A particle in a convex heptagon

The vertices are A(1, 0), B(7, 2), C(7, 4), D(4, 6), E(3, 6), F(2, 5) and G(0, 1). Bound the lowest eigenvalue λ of the continuum −∇² with hard walls.

Bounds are rounded outwards (lower ones down, upper ones up), and mean energies are rounded up. Gaps and errors come from the printed bounds.

Each side has a linear function d that vanishes on it, and a point's distance from it is d/|∇d|.

side | function | length | value at (4, 3) | length/distance
AB | d₁ = 3y + 1 − x | 2√10 | 6 | 10/3
BC | d₂ = 7 − x | 2 | 3 | 2/3
CD | d₃ = 26 − 2x − 3y | √13 | 9 | 13/9
DE | d₄ = 6 − y | 1 | 3 | 1/3
EF | d₅ = x + 3 − y | √2 | 4 | 1/2
FG | d₆ = 2x + 1 − y | 2√5 | 6 | 5/3
GA | d₇ = x + y − 1 | √2 | 6 | 1/3

The area is S = 26, the perimeter P = 20.231, and the last column adds up to Q = 8.2778. As 8d₁ + 5d₃ + 9d₆ = 147, the inradius is R ≤ 147/(8√10 + 5√13 + 9√5) ≤ 2.317. With j = 2.4048255… the first zero of J₀, the classical inequalities for convex regions give:

name | inequality | bound
Hersch | λ ≥ (π/2R)² | 0.4596
Makai | λ ≥ (πP/4S)² | 0.3734
Faber–Krahn | λ ≥ πj²/S | 0.6987
Pólya–Szegő | λ ≤ j²Q/2S | 0.9207
Pólya | λ ≤ (πP/2S)² | 1.494

Next, |∇ψ|² = (1/12)(∂xψ − 3∂yψ)² + (2/3)(∂xψ)² + (1/4)(∂xψ + ∂yψ)². The longest chords in these directions are (8/5)×(1, −3) (between E and (23/5, 6/5)), (13/2)×(1, 0) (between B and (1/2, 2)) and (24/5)×(1, 1) (between A and (29/5, 24/5)). On a chord t×v, the squared derivative along v costs at least π²/t², so λ ≥ π²(25/768 + 8/507 + 25/2304) ≥ 0.5841.

Barta's bound is the infimum of −∇²φ/φ for a positive φ. With φ = d₁^0.8 d₂^0.45 d₃^0.65 d₄^0.2 d₅^0.05 d₆^0.8 d₇^0.35 that ratio is

1.6/d₁² + 0.2475/d₂² + 2.9575/d₃² + 0.16/d₄² + 0.095/d₅² + 0.8/d₆² + 0.455/d₇² − 0.72/(d₁d₂) + 7.28/(d₁d₃) + 0.96/(d₁d₄) + 0.32/(d₁d₅) + 6.4/(d₁d₆) − 1.12/(d₁d₇) − 1.17/(d₂d₃) + 0.045/(d₂d₅) + 1.44/(d₂d₆) + 0.315/(d₂d₇) − 0.78/(d₃d₄) − 0.065/(d₃d₅) + 1.04/(d₃d₆) + 2.275/(d₃d₇) − 0.02/(d₄d₅) − 0.32/(d₄d₆) + 0.14/(d₄d₇) − 0.24/(d₅d₆) − 0.56/(d₆d₇).

Exact Bernstein coefficients on 16 triangles show it to be at least 0.507. At (3.8, 3.4), where d = (7.4, 3.2, 8.2, 2.6, 3.4, 5.2, 6.2), it is 0.5088. This bound is below Faber–Krahn's.

Crouzeix–Raviart elements prove λ₂ ≥ 1.68, so Temple's bound is mean − variance/(1.68 − mean). The trial states are d₁d₂d₃d₄d₅d₆d₇ times a polynomial. The mean energy and variance below belong to the polynomial that is best for Temple, and Rayleigh's upper bound has its own.

degree | terms | mean | variance | Temple | Rayleigh | gap/Rayleigh | time
0 | 1 | 1.128 | 0.861 | no bound | 1.128 | – | 8 ms
1 | 3 | 0.935521 | 0.273315 | 0.5683 | 0.9089 | 37% | 10 ms
2 | 6 | 0.9074 | 0.246 | 0.5889 | 0.8609 | 32% | 10 ms
4 | 15 | 0.9037 | 0.198 | 0.6486 | 0.8315 | 22% | 20 ms
6 | 28 | 0.8991 | 0.163 | 0.6903 | 0.8230 | 16% | 30 ms
8 | 45 | 0.89952 | 0.1477 | 0.7102 | 0.8199 | 13% | 40 ms

Lehmann–Goerisch with 826 quintic finite-element functions gives 0.8176484 ≤ λ ≤ 0.8176493. Measured from the latter, Temple's error at degree 8 is about 48 times Rayleigh's. At F, with 161.6°, ψ grows as r^1.11, but these polynomials as r².